Bosons with density-assisted hopping on the nbo net at filling 1/2

Each site of the infinite nbo net (the face and edge centres of a cubic lattice, with square-planar bonds) holds any number of bosons, n = b†b. A site has 4 neighbours.
H = −Σ_⟨ij⟩ K_ij + Σ u_i, with K_ij = b_i†b_j + 0.1b_i†(n_i + n_j)b_j + h.c. and u = 2n(n − 1).
Bound e, the lowest energy per site at mean density ⟨n⟩ = 1/2.

Bounds and percentage ranges are rounded outwards (lower ends down, upper ends up). Gaps and other percentages come from the printed numbers.

Anderson's bound writes H as a sum of overlapping cluster Hamiltonians h, each at least its lowest level. A chemical potential handles the density: replacing u by v = u + 3.1n shifts e by 1.55. Each h conserves N = Σ n, so small N can be diagonalized (levels at or near the minimum are rounded down, to certified floors). For the tail of large N, h is bounded by a sum of one-site floors, since K_ij ≤ κ_i + κ_j with κ = 0.9n + 0.2n².
A bond has h = −K₁₂ + ¼(v₁ + v₂). On |1, 1⟩, |2, 0⟩ (symmetrized) it is [1.55, −2.2; −2.2, 2.55]. For N = 0…3 the lowest levels are 0, −0.2251, −0.206, 0.098. For whole n the floor is 0.3n² − 0.625n ≥ 0.3n − 0.65 on each end, so h ≥ 0.3N − 1.3, which is at least −0.1 from N = 4 on. So e ≥ −1.55 + 2 × (−0.2251) ≥ −2.001.

For the star of bonds around a site, let h be 0.53u + 1.65n at the centre, plus the mean of 0.47u + 1.64n − 2K over its 4 neighbours. For N = 0…6 the lowest levels are 0, −0.147, −0.2171, −0.2172, −0.147, −0.006, 0.208, and none is below 0.496 from there to N = 9. For whole n the floor is 0.66n² − 1.21n ≥ 0.39n − 0.94 on the centre and 0.135n² − 0.275n ≥ 0.39n − 0.79 on each of 4 tips, so h ≥ 0.39N − 4.1, which is at least −0.2 from N = 10 on. The stars add up to H with u replaced by u + 3.29n, so e ≥ −1.645 − 0.2172 ≥ −1.863.

Trial states bound e from above. The best Gutzwiller product of one-site states that was found has probabilities P(0), P(1), … ≈ 0.570, 0.365, 0.061, 0.004, <0.001, … with |⟨b⟩| = 0.70. From its unrounded amplitudes, on-site energy 0.3003 and hopping −2.0925 give e ≤ −1.792. Products of clusters of 2 sites, holding 1/4 of the bonds, give −1.794. Those of 4 sites, holding 3/8 of the bonds, give −1.795.

In the table, a cluster's bonds first have equal weights within a class, each with its share of its ends. Then each u, n and bond gets its own weight. The chemical potential is optimized for every entry. Sectors up to the listed N are certified one by one, on symmetric states, which hold the lowest level by Perron–Frobenius. A double star is a bond and every bond that touches it. Gaps from the reweighted bounds to −1.795 are relative to T = 2.09, the size of the hopping energy in the cluster product.
clusters | sites | N ≤ | states in the largest sector | e ≥ (equal) | e ≥ (reweighted) | gap | seconds
bonds | 2 | 24 | 13 | −2.001 | −2.001 | 9.9% | 0.07
stars | 5 | 10 | 94 | −1.863 | −1.863 | 3.3% | 0.1
hexagons | 6 | 12 | 561 | −1.865 | −1.865 | 3.3% | 0.3
double stars | 8 | 19 | 20449 | −1.848 | −1.844 | 2.3% | 8

Once averaged over the lattice's symmetries, a state has the same ⟨n⟩, ⟨u⟩ and ⟨K⟩ throughout each class, and reweighting exploits that. The optimum of the equally weighted double stars has these uncertified averages:
part | averages | its best share of the class's u or K
α: 2 sites of degree 4 | ⟨n⟩ = 0.50, ⟨u⟩ = 0.226 | 0.68
β: 6 sites of degree 1 | ⟨n⟩ = 0.50, ⟨u⟩ = 0.207 | 0.32
1 bond α–α | ⟨K⟩ = 1.01 | 0.31
6 bonds α–β | ⟨K⟩ = 1.04 | 0.69
After reweighting, ⟨u⟩ = 0.226 on sites and ⟨K⟩ = 1.03 on bonds. Leaving the weights of n, of u or of the bonds unoptimized gives −1.845, −1.846 or −1.847. With all weights free, also making equivalent sites agree on every P(n) up to n = 4 adds nothing visible. At the reweighted optimum (−1.844) the 8-site cluster has N = 4, and P(n) ≈ 0.554, 0.393, 0.051, 0.002, <0.001, … on a site of degree 4, against 0.569, 0.367, 0.060, 0.004, <0.001, … in the cluster product. Thus −1.844 ≤ e ≤ −1.795, and the Gutzwiller bound is too high by 0.14% to 2.5% of T.

With the hopping scaled by s, using reweighted stars:
s | e ≥ | Gutzwiller e ≤ | its largest |⟨b⟩|
1/4 | −0.383 | −0.330 | 0.62
1/2 | −0.851 | −0.778 | 0.67
3/4 | −1.350 | −1.275 | 0.69
5/4 | −2.382 | −2.319 | 0.70
As e is concave in s, the true hopping energy at s = 1 is at least (−2.382 + 1.795)/0.25 = −2.348 and at most (−1.795 + 0.851)/0.5 = −1.888.